Random springs in a harmonic diamond lattice: the zero-point energy

Atoms of mass 1 on an infinite diamond lattice move in three dimensions. A spring along the unit vector d costs ½K(d·(x_i − x_j))², with K = 2 to first neighbours (2 springs per atom) and K = 1 to second neighbours (6 springs per atom). Independently, with probability 1/3, each spring has its stiffness multiplied by 9.
Bound the quantum ground-state energy per atom, e, with ħ = 1.

Bounds and ranges, including those in percent, are rounded outwards (lower ends down, upper ends up). Gaps and other percentages come from the printed bounds.

Let ξ = 1 or 9 be the factor on a spring's stiffness, so that ξ_k = ⟨ξᵏ⟩ = 11/3, 83/3, 731/3, 6563/3. With D the force-constant matrix in mass-weighted coordinates, e = ½ tr √D per atom. This is 3.7393 to 3.7401 if every ξ = 1, and 11.2181 to 11.2201 if every ξ = 9. It is jointly concave in the ξ's and, as a trace norm, jointly convex in their square roots. By Jensen's inequality, the uniform crystal with ξ = 11/3 gives e ≤ 7.162, and that with ξ = 25/9 = ⟨√ξ⟩² gives e ≥ 6.232. The latter is also the energy of two pure domains, up to rounding.

At most μ₀ = 3 modes per atom can have ω > 0. The moments μ_k = tr Dᵏ per atom are sums over closed walks on the springs. Staying on one has the weight K(1/m_i + 1/m_j), and stepping to another at the same atom ±K/m times the cosine of their angle. Using one spring j times brings a factor ξ_j:
μ₁ = 20ξ₁ = 220/3
μ₂ = 56ξ₂ + (316/3)ξ₁² = 80068/27
μ₃ = 176ξ₃ + 856ξ₁ξ₂ + (3518/9)ξ₁³ = 36204850/243
μ₄ = 608ξ₄ + (10432/3)ξ₁ξ₃ + (42886/27)ξ₂² + (181780/27)ξ₁²ξ₂ + (21365/27)ξ₁⁴ ≈ 8300019

Now 2e sums ω over the modes, and μ_k sums ω²ᵏ. By Hölder's inequality, e ≤ ½√(μ₀μ₁) ≤ 7.417 and e ≥ ½√(μ₁³/μ₂) ≥ 5.765. Polynomials that are nonnegative for ω ≥ 0 and have no odd power beyond ω, summed over the modes, do better:
(ω − 3)²(ω − 7)²(ω² + 20ω + 121) = ω⁶ − 137ω⁴ + 9223ω² − 42000ω + 53361 ≥ 0, so 84000e ≤ 53361μ₀ + 9223μ₁ − 137μ₂ + μ₃, or e ≤ 6.895.
ω(ω − 5)²(ω − 8)²(209ω³ + 5434ω² + 50441ω + 175760) = 209ω⁸ − 38802ω⁶ + 2673089ω⁴ − 102084800ω² + 281216000ω ≥ 0, so 562432000e ≥ 102084800μ₁ − 2673089μ₂ + 38802μ₃ − 209μ₄, or e ≥ 6.410.

Such polynomials with n double roots need the moments up to μ_2n, and the best roots are Gauss nodes. The moments are exact, from an expansion in the fluctuations of ξ with the listed number of terms.
n | μ_2n/μ_(2n−1) | terms | e ≥ | e ≤ | gap/upper bound | seconds from n − 1 to n
2 | 55.7 | 12570 | 6.453 | 6.879 | 6.2% | 0.03
3 | 61.4 | 321198 | 6.643 | 6.807 | 2.4% | 0.9
In all, 6.643 ≤ e ≤ 6.807.

The random mixture lies 6.5% to 9.3% above two pure domains. At other probabilities, with n = 3:
probability | μ₁ | μ₂ | e ≥ | e ≤ | excess over domains
0.1 | 36 | 845.28 | 4.593 | 4.747 | 2.3% to 5.8%
0.25 | 60 | 2124 | 5.934 | 6.108 | 5.7% to 8.9%
0.5 | 100 | 14788/3 | 7.963 | 8.090 | 6.4% to 8.2%
0.75 | 140 | 25732/3 | 9.691 | 9.771 | 3.6% to 4.6%
0.9 | 164 | 837796/75 | 10.607 | 10.669 | 1.2% to 1.9%